Rydberg blockade on a 22-site patch of the honeycomb lattice, at detuning Δ = 1

22 atoms sit on a triangular grid of spacing 1 (dots are empty):
   1   2   .   .   .
 3   .   4   5   .   .
   6   7   .   8   9
10   .  11  12   .  13
  14  15   .  16  17
 .   .  18  19   .  20
   .   .   .  21  22
A radius of 2.3 blockades 87 pairs. No such pair may be doubly excited. In units of half the Rabi frequency, H = −Σ σˣᵢ − Δk on the allowed configurations, where k counts excited atoms and Δ = 1. Bound the lowest energy E₀.

Bounds, including those on Hψ/ψ, ⟨k⟩ and the cliques' levels, are rounded outwards (lower ones down, upper ones up). Widths come from the printed bounds.

Keeping the blockade only inside the cliques {1,2,3,4}, {5}, {6,7,10,11,14,15}, {8,9,12,13,16,17}, {18}, {19,20,21,22} enlarges the space, which can only lower the energy. Each clique is then a superatom whose drive grows as √size, with lowest level −(1 + √(1 + 4×6))/2 = −3, −(1 + √(1 + 4×4))/2 > −2.562 and −(1 + √(1 + 4×1))/2 > −1.619, so E₀ ≥ −2×3 − 2×2.562 − 2×1.619 = −14.362.

Off-diagonal elements are ≤ 0, so E₀ ≥ min Hψ/ψ for any ψ > 0 (Barta). The N(k) configurations with k excitations leave at most F(k) atoms free to be excited. Take ψ = 0.67ᵏ. Then Hψ/ψ (last column) is lowest for an excited set that leaves the most free:
k | N | such a set | its free atoms | F | −k/0.67 − k − 0.67F ≥
0 | 1 | {} | {1…22} | 22 | −14.74
1 | 22 | {1} | {5,8…22} | 16 | −13.22
2 | 144 | {1,10} | {5,8,9,12,13,16…22} | 12 | −13.03
3 | 326 | {1,5,10} | {13,16…22} | 8 | −12.84
4 | 242 | {1,5,10,13} | {18,19,21,22} | 4 | −12.66
5 | 34 | {1,5,10,13,18} | {22} | 1 | −13.14
6 | 1 | {1,5,10,13,18,22} | {} | 0 | −14.96
So this ψ gives E₀ ≥ −14.96. From above, ψ = 0.6ᵏ weights the rows by N×0.36ᵏ ≈ 1, 7.92, 18.7, 15.2, 4.06, 0.206, 0.00218. The unrounded weights give ⟨k⟩ ≥ 2.298, so E₀ ≤ −(1 + 2/0.6)⟨k⟩ ≤ −9.95.

Now let ψ be any function of k. Barta gives E₀ ≥ −12.91 if every ratio r(k) = ψ(k+1)/ψ(k) has F(k)r(k) ≤ 12.91 − k − k/r(k−1). Rounding each down:
  r(0) = 12.91/22 → 0.5868
  r(1) = (12.91 − 1 − 1/0.5868)/16 → 0.6378
  r(2) = (12.91 − 2 − 2/0.6378)/12 → 0.6478
  r(3) = (12.91 − 3 − 3/0.6478)/8 → 0.6598
  r(4) = (12.91 − 4 − 4/0.6598)/4 → 0.7118
  r(5) = (12.91 − 5 − 5/0.7118)/1 → 0.8855
and finally 12.91 − 6 − 6/0.8855 ≈ 0.13 ≥ 0. This is a tridiagonal eigenproblem with squared off-diagonals (k+1)F(k) = 22, 32, 36, 32, 20, 6. Rayleigh's upper bound replaces F(k) by its mean (k+1)N(k+1)/N(k), giving 22, 2²×144/22 ≈ 26.2, 3²×326/144 ≈ 20.4, 4²×242/326 ≈ 11.9, 5²×34/242 ≈ 3.51, 6²×1/34 ≈ 1.06.

Or each excited atom brings its own factor:
atoms | neighbours | factor | true occupation ≈
1, 22 | 1: {2,3,4,6,7} | 0.77 | 0.37
2, 21 | 2: {1,3…7} | 0.59 | 0.08
3, 20 | 3: {1,2,4,6,7,10} | 0.65 | 0.08
9, 14 | 9: {5,8,12,13,16,17} | 0.57 | 0.10
10, 13 | 10: {3,6,7,11,14,15} | 0.98 | 0.35
5, 18 | 5: {2,4,7,8,9,11,12} | 1.05 | 0.34
4, 19 | 4: {1,2,3,5,6,7,8,11,12} | 0.43 | 0.04
6, 17 | 6: {1,2,3,4,7,10,11,14,15} | 0.3 | 0.02
8, 15 | 8: {4,5,7,9,11,12,13,16,17} | 0.42 | 0.06
7, 16 | 7: {1…6,8,10,11,12,14,15} | 0.23 | 0.01
11, 12 | 11: {4…8,10,12,14,15,16,18,19} | 0.29 | 0.01
Of the 770 configurations, none is worse than the first of these three:
  {3,5,14,16} excited, none free: −4 − 1/0.65 − 1/1.05 − 1/0.57 − 1/0.23 ≥ −12.594
  {2,9,11,21} excited, none free: −4 − 2/0.59 − 1/0.57 − 1/0.29 ≥ −12.593
  {3,5,13,14,19} excited, none free: −5 − 1/0.65 − 1/1.05 − 1/0.98 − 1/0.57 − 1/0.43 ≥ −12.592
So E₀ ≥ −12.594, against −14.96 with one factor.

Barta's and Rayleigh's bounds, each optimized separately, with parameters counted after symmetry and widths relative to the 4.6173 that driving provably gains below −6:
  ψ(k), from the two tridiagonal eigenvalues (6 parameters): [−12.9076, −10.0489], 62%
  a factor per excited atom (11 parameters): [−12.5680, −10.5139], 44%
  × a function of k (16 parameters): [−11.5636, −10.5498], 22%
  × a factor per free atom (26 parameters, 0.1 s): [−10.8507, −10.6092], 5.2%
  × pair factors at distance 2 in the blockade graph (67 parameters, 0.7 s): [−10.7406, −10.6122], 2.8%
  eigenvector (all 770 configurations): [−10.6174, −10.6173]

Eigenvectors also give E₀ ≥ −9.9335 at Δ = 0.75 and −11.4142 at 1.25. By concavity in Δ, the ground state's ⟨k⟩ lies between 4(10.6173 − 9.9335) = 2.7352 and 4(11.4142 − 10.6173) = 3.1876.